The best order of 5 unequal inverse-square repellers in a linear harmonic trap

5 classical particles move on the x axis: 2 of kind A (charge q = 3, trap energy 1.5x²), 2 of kind B (charge q = 4, trap energy 2x²) and 1 of kind C (charge q = 6, trap energy 3x²). A pair at distance r adds qq′/r². Find the order in the ground state, and enclose its energy E₀.

Bounds, including the cost of other orders, are rounded outwards (lower ones down, upper ones up), and the closest rival's energy down and its slack up. Percentages come from the printed bounds.

Clusters first. Write each trap energy as kx²/2. The k total 20, so Lagrange's identity bounds the trap energy below by Σ_pairs kk′r²/40, and each pair can be minimized alone.
pair | number | energy | best r | minimum
AA | 1 | (9/40)r² + 9/r² | 2.515 | 2.8460
AB | 4 | (3/10)r² + 12/r² | 2.515 | 3.7947
AC | 2 | (9/20)r² + 18/r² | 2.515 | 5.6921
BB | 1 | (2/5)r² + 16/r² | 2.515 | 5.0596
BC | 2 | (3/5)r² + 24/r² | 2.515 | 7.5895
So E₀ ≥ 49.64. The sum of a triple's three such pair energies has the minimum (certified as below) ABA 12.550 (×2), ACA 16.595 (×1), ABB 15.335 (×2), ACB 20.111 (×4), BCB 24.133 (×1). Each pair lies in 3 triples, and dividing the total by 3 gives E₀ ≥ 58.98. The 5 clusters of 4, divided by 3, give 67.71.

In a fixed order each pair energy is convex in x′ − x, so it lies above its tangent at trial positions, a constant force 2qq′/r³. The particles then decouple. With G the net force on one from the others, minimizing kx²/2 − Gx gives E ≥ E_trial − Σ (kx − G)²/(2k) for that whole order. Take ABCBA at −3.04, −1.57, 0, 1.57, 3.04. For each later particle, a row gives the distance, the pair energy and the force on that particle.
A₁ | 1.47, 5.5532, 7.555 | 3.04, 1.9477, 1.281 | 4.61, 0.5647, 0.245 | 6.08, 0.2435, 0.08
B₂ | 1.57, 9.7367, 12.403 | 3.14, 1.6228, 1.034 | 4.61, 0.5647, 0.245
C₃ | 1.57, 9.7367, 12.403 | 3.04, 1.9477, 1.281
B₄ | 1.47, 5.5532, 7.555
particle | G | kx | slack
A₁ | −9.161 | −9.12 | 0.000280
B₂ | −6.127 | −6.28 | 0.00293
C₃ | 0 | 0 | 0
B₄ | 6.127 | 6.28 | 0.00293
A₅ | 9.161 | 9.12 | 0.000280
The rows' pair energies sum to 8.3091 + 11.9242 + 11.6844 + 5.5532, and the trap adds 37.5844. The minimum for ABCBA is therefore in [75.0488, 75.0553].

trial for ABCBA | lower | upper | gap/E₀
equal spacing 1.5 from −3, matched to the equilibrium | 73.5 | 75.3 | 2.4%
equilibrium rounded to 0.1 | 73.3 | 75.2 | 2.5%
equilibrium rounded to 0.01 | 75.0488 | 75.0553 | 0.0087%
equilibrium rounded to 0.001 | 75.054706 | 75.054748 | 5.6×10⁻⁵%
Measured from the final upper bound, the cluster bounds leave 34%, 21% and 9.8%.

The closest rival, ABBCA, taken at −3.08, −1.62, −0.24, 1.3, 2.96, has the unbalanced forces −0.03, −0.162, 0.309, −0.171, 0.054, so it can't go below its energy less its slack, 75.720 − 0.019 = 75.701. Certifying all 16 orders (up to reflection) at their equilibria, in interval arithmetic, took 0.01 s.
rank | order | spacings | E, at least
1 | ABCBA | 1.47, 1.57, 1.57, 1.47 | 75.054741
2 | ABBCA | 1.46, 1.39, 1.54, 1.66 | 75.719
3 | AACBB | 1.35, 1.47, 1.55, 1.52 | 75.902
4 | ABCAB | 1.47, 1.56, 1.45, 1.40 | 75.989
5 | AABCB | 1.34, 1.29, 1.53, 1.71 | 76.37
6 | ABACB | 1.45, 1.27, 1.41, 1.71 | 76.71
7 | ACBAB | 1.66, 1.53, 1.27, 1.39 | 76.73
8 | BACAB | 1.40, 1.44, 1.44, 1.40 | 76.93
9 | ACABB | 1.66, 1.41, 1.26, 1.50 | 76.97
10 | BAACB | 1.38, 1.17, 1.40, 1.70 | 77.78
11 | AABBC | 1.33, 1.28, 1.35, 1.60 | 78.33
12 | ABBAC | 1.45, 1.37, 1.25, 1.48 | 78.58
13 | ABABC | 1.45, 1.26, 1.24, 1.59 | 78.75
14 | BABAC | 1.38, 1.26, 1.24, 1.47 | 79.63
15 | BAABC | 1.37, 1.15, 1.23, 1.59 | 79.85
16 | BBAAC | 1.49, 1.24, 1.14, 1.46 | 80.00
The first equilibrium's energy is at most 75.054742. So 75.054741 ≤ E₀ ≤ 75.054742, and the ground state is ABCBA. Any inequivalent order costs at least 0.66 more, about 0.88% of E₀.